What does it cost to align the spins of Eu¹⁰⁺?

Eu¹⁰⁺ (iodine-like europium) has 53 electrons and a fixed nucleus, with H = Σᵢ(−½∇ᵢ² − 63/rᵢ) + W (continuum, nonrelativistic, atomic units), where W sums 1/rᵢⱼ over 1378 pairs. Bound the lowest energy E(S) at total spin S = 1/2, 9/2, 17/2, 25/2, 33/2, 41/2, 43/2, 51/2 and 53/2, and compare it with the ground state's, E₀.

Bounds, including those on the percentage cost of full polarization, are rounded outwards (lower ones down, upper ones up). Gaps and percentages come from the printed numbers.

The Hartree–Fock determinant [Kr] 4d¹⁰ 4f⁵ 5s² ⁶H° gives E₀ ≤ −10396. A multiplet of spin S or more has a component with 53/2 + S electrons up and 53/2 − S down, which fill levels separately. Without W, shell n holds n² of each at −1984.5/n²:

S | up, by shell | down, by shell | Σ 1/(2n²) | E(S) ≥
1/2 | 1 + 4 + 9 + 13 | 1 + 4 + 9 + 12 | 121/32 | −15008
9/2 | 1 + 4 + 9 + 16 + 1 | 1 + 4 + 9 + 8 | 377/100 | −14964
17/2 | 1 + 4 + 9 + 16 + 5 | 1 + 4 + 9 + 4 | 149/40 | −14785
25/2 | 1 + 4 + 9 + 16 + 9 | 1 + 4 + 9 | 92/25 | −14606
33/2 | 1 + 4 + 9 + 16 + 13 | 1 + 4 + 5 | 796/225 | −14042
41/2 | 1 + 4 + 9 + 16 + 17 | 1 + 4 + 1 | 764/225 | −13477
43/2 | 1 + 4 + 9 + 16 + 18 | 1 + 4 | 84/25 | −13336
51/2 | 1 + 4 + 9 + 16 + 22 | 1 | 147/50 | −11669
53/2 | 1 + 4 + 9 + 16 + 23 | 0 | 123/50 | −9764

This already excludes S = 53/2 for the ground state. Smearing the 53 electrons to Gaussians of width s lowers their repulsion, and their difference from a screening charge (charges q shaped like exp(−r²/a²)) has a positive Coulomb energy. Dropping that square gives Onsager's inequality W ≥ Σᵢu(rᵢ) − D, with u(r) = maxₛ[Σq erf(r/√(a² + s²))/r − 1/(√(2π)s)] and D = ΣΣqq′/√(π(a² + a′²)). That leaves independent electrons, whose lowest levels we add up. In −½∇² − 63/r + u with no condition on the spin, (q, a) = (1.8, 0.024), (6.4, 0.071), (17.5, 0.19), (26.8, 0.57) gives D ≤ 3724.99 and, per electron, the lower bounds 1s² −1700.56, 2s² −278.64, 2p⁶ −266.51, 3s² −67.35, 3p⁶ −61.74, 3d¹⁰ −50.98, 4s² −18.84, 4p⁶ −16.58, 4d¹⁰ −12.47, 5s² −7.37, 4f⁵ −7.29, so E₀ ≥ −6885.45 − 3724.99 ≥ −10611.

Refitting the screening for each S, and taking a determinant of that spin, brackets each excitation energy:

S | determinant | E(S) ≤ | E(S) ≥ | E(S) − E₀
1/2 | [Kr] 4d¹⁰ 4f⁵ 5s² | −10396 | −10611 | 0 to 215
9/2 | [Kr] 4d⁹ 4f⁷ 5s | −10391 | −10605 | 0 to 220
17/2 | [Kr] 4d⁵ 4f⁷ 5s 5p³ 5d | −10369 | −10579 | 0 to 242
25/2 | [Ar] 3d¹⁰ 4s 4p³ 4d⁵ 4f⁷ 5s 5p³ 5d⁵ | −10322 | −10525 | 0 to 289
33/2 | [Ar] 3d⁶ 4s 4p³ 4d⁵ 4f⁷ 5s 5p³ 5d⁵ 5f⁴ | −10118 | −10306 | 90 to 493
41/2 | [Ne] 3s² 3p³ 3d⁵ 4s 4p³ 4d⁵ 4f⁷ 5s 5p³ 5d⁵ 5f⁷ 6s | −9859 | −10030 | 366 to 752
43/2 | [Ne] 3s 3p³ 3d⁵ 4s 4p³ 4d⁵ 4f⁷ 5s 5p³ 5d⁵ 5f⁷ 6s 6p | −9783 | −9949 | 447 to 828
51/2 | 1s² 2s 2p³ 3s 3p³ 3d⁵ 4s 4p³ 4d⁵ 4f⁷ 5s 5p³ 5d⁵ 5f⁷ 6s 6p³ 6d² | −8594 | −8719 | 1677 to 2017
53/2 | 1s 2s 2p³ 3s 3p³ 3d⁵ 4s 4p³ 4d⁵ 4f⁷ 5s 5p³ 5d⁵ 5f⁷ 6s 6p³ 6d³ | −6835 | −6937 | 3459 to 3776

Here are the certificates for four of these rows. For S = 25/2, (q, a) = (2.4, 0.027), (9, 0.09), (20.9, 0.25), (20.1, 0.79) and D ≤ 3526.17 (the unrounded sum of self-energies near 85.1, 359, 697, 204 and cross terms near 259, 225, 68.9, 799, 257, 572). For S = 33/2, (q, a) = (2.6, 0.028), (9.1, 0.091), (20.2, 0.28), (20.7, 0.88) and D ≤ 3250.65 (the unrounded sum of self-energies near 96.3, 363, 581, 194 and cross terms near 280, 211, 69.0, 705, 240, 511). For S = 43/2, (q, a) = (2.5, 0.028), (9.2, 0.092), (17.5, 0.3), (23.4, 0.92) and D ≤ 2925.40 (the unrounded sum of self-energies near 89.0, 367, 407, 237 and cross terms near 270, 164, 71.7, 579, 263, 478). For S = 53/2, (q, a) = (2.3, 0.042), (7.6, 0.13), (18, 0.34), (24.6, 0.94) and D ≤ 2359.32 (the unrounded sum of self-energies near 50.2, 177, 380, 257 and cross terms near 144, 136, 67.9, 424, 222, 500). Lower bounds on the filled levels:

subshell | S = 25/2 | S = 33/2 | S = 43/2 | S = 53/2
1s | 1↑ 1↓ −1706.31 | 1↑ 1↓ −1716.69 | 1↑ 1↓ −1732.71 | 1↑ −1798.88
2s | 1↑ 1↓ −283.82 | 1↑ 1↓ −294.26 | 1↑ 1↓ −307.04 | 1↑ −340.10
2p | 3↑ 3↓ −271.84 | 3↑ 3↓ −282.43 | 3↑ 3↓ −295.77 | 3↑ −333.80
3s | 1↑ 1↓ −71.67 | 1↑ 1↓ −78.33 | 1↑ −86.72 | 1↑ −99.76
3p | 3↑ 3↓ −66.12 | 3↑ 3↓ −73.05 | 3↑ −81.77 | 3↑ −96.13
3d | 5↑ 5↓ −55.49 | 5↑ 1↓ −63.28 | 5↑ −72.78 | 5↑ −88.95
4s | 1↑ −22.05 | 1↑ −24.83 | 1↑ −28.68 | 1↑ −33.45
4p | 3↑ −19.76 | 3↑ −22.55 | 3↑ −26.44 | 3↑ −31.52
4d | 5↑ −15.56 | 5↑ −18.40 | 5↑ −22.42 | 5↑ −27.76
4f | 7↑ −10.23 | 7↑ −13.05 | 7↑ −17.37 | 7↑ −22.41
5s | 1↑ −8.47 | 1↑ −9.35 | 1↑ −10.69 | 1↑ −12.33
5p | 3↑ −7.60 | 3↑ −8.42 | 3↑ −9.72 | 3↑ −11.40
5d | 5↑ −6.08 | 5↑ −6.80 | 5↑ −8.00 | 5↑ −9.63
5f | empty | 4↑ −4.89 | 7↑ −5.92 | 7↑ −7.22
5g | empty | empty | empty | 3↑ −4.48
6s | empty | empty | 1↑ −5.07 | 1↑ −5.60
6p | empty | empty | 1↑ −4.67 | 3↑ −5.20

So E(25/2) ≥ −6998.67 − 3526.17 ≥ −10525, E(33/2) ≥ −7055.12 − 3250.65 ≥ −10306, E(43/2) ≥ −7022.77 − 2925.40 ≥ −9949 and E(53/2) ≥ −4576.82 − 2359.32 ≥ −6937. As −10306 > −10396, every ground state of Eu¹⁰⁺ has S ≤ 31/2. S = 25/2 is not excluded: its determinant is 74 above the best one, but its gap is 203. Between neighbouring rows the bounds prove E(25/2) < E(33/2), E(33/2) < E(41/2), E(43/2) < E(51/2) and E(51/2) < E(53/2).

Each gap, split by evaluating the steps in the determinant, against its exchange energy X (uncertified):

S | gap | smearing loss | dropped square | the rest | X | gap/X
1/2 | 215 | 93 | 119 | 3 | 225 | 0.96
9/2 | 214 | 93 | 120 | 1 | 226 | 0.95
17/2 | 210 | 91 | 117 | 2 | 225 | 0.93
25/2 | 203 | 87 | 113 | 3 | 225 | 0.90
33/2 | 188 | 80 | 106 | 2 | 216 | 0.87
41/2 | 171 | 72 | 96 | 3 | 211 | 0.81
43/2 | 166 | 69 | 94 | 3 | 211 | 0.79
51/2 | 125 | 50 | 73 | 2 | 193 | 0.65
53/2 | 102 | 37 | 63 | 2 | 177 | 0.58

From S = 1/2 to 53/2 the antiparallel pairs, which no Fermi hole keeps apart, go from 702 to 0, and the smearing loss from 41% to 21% of X. Full polarization costs between 33.2% and 35.6% of the total binding energy.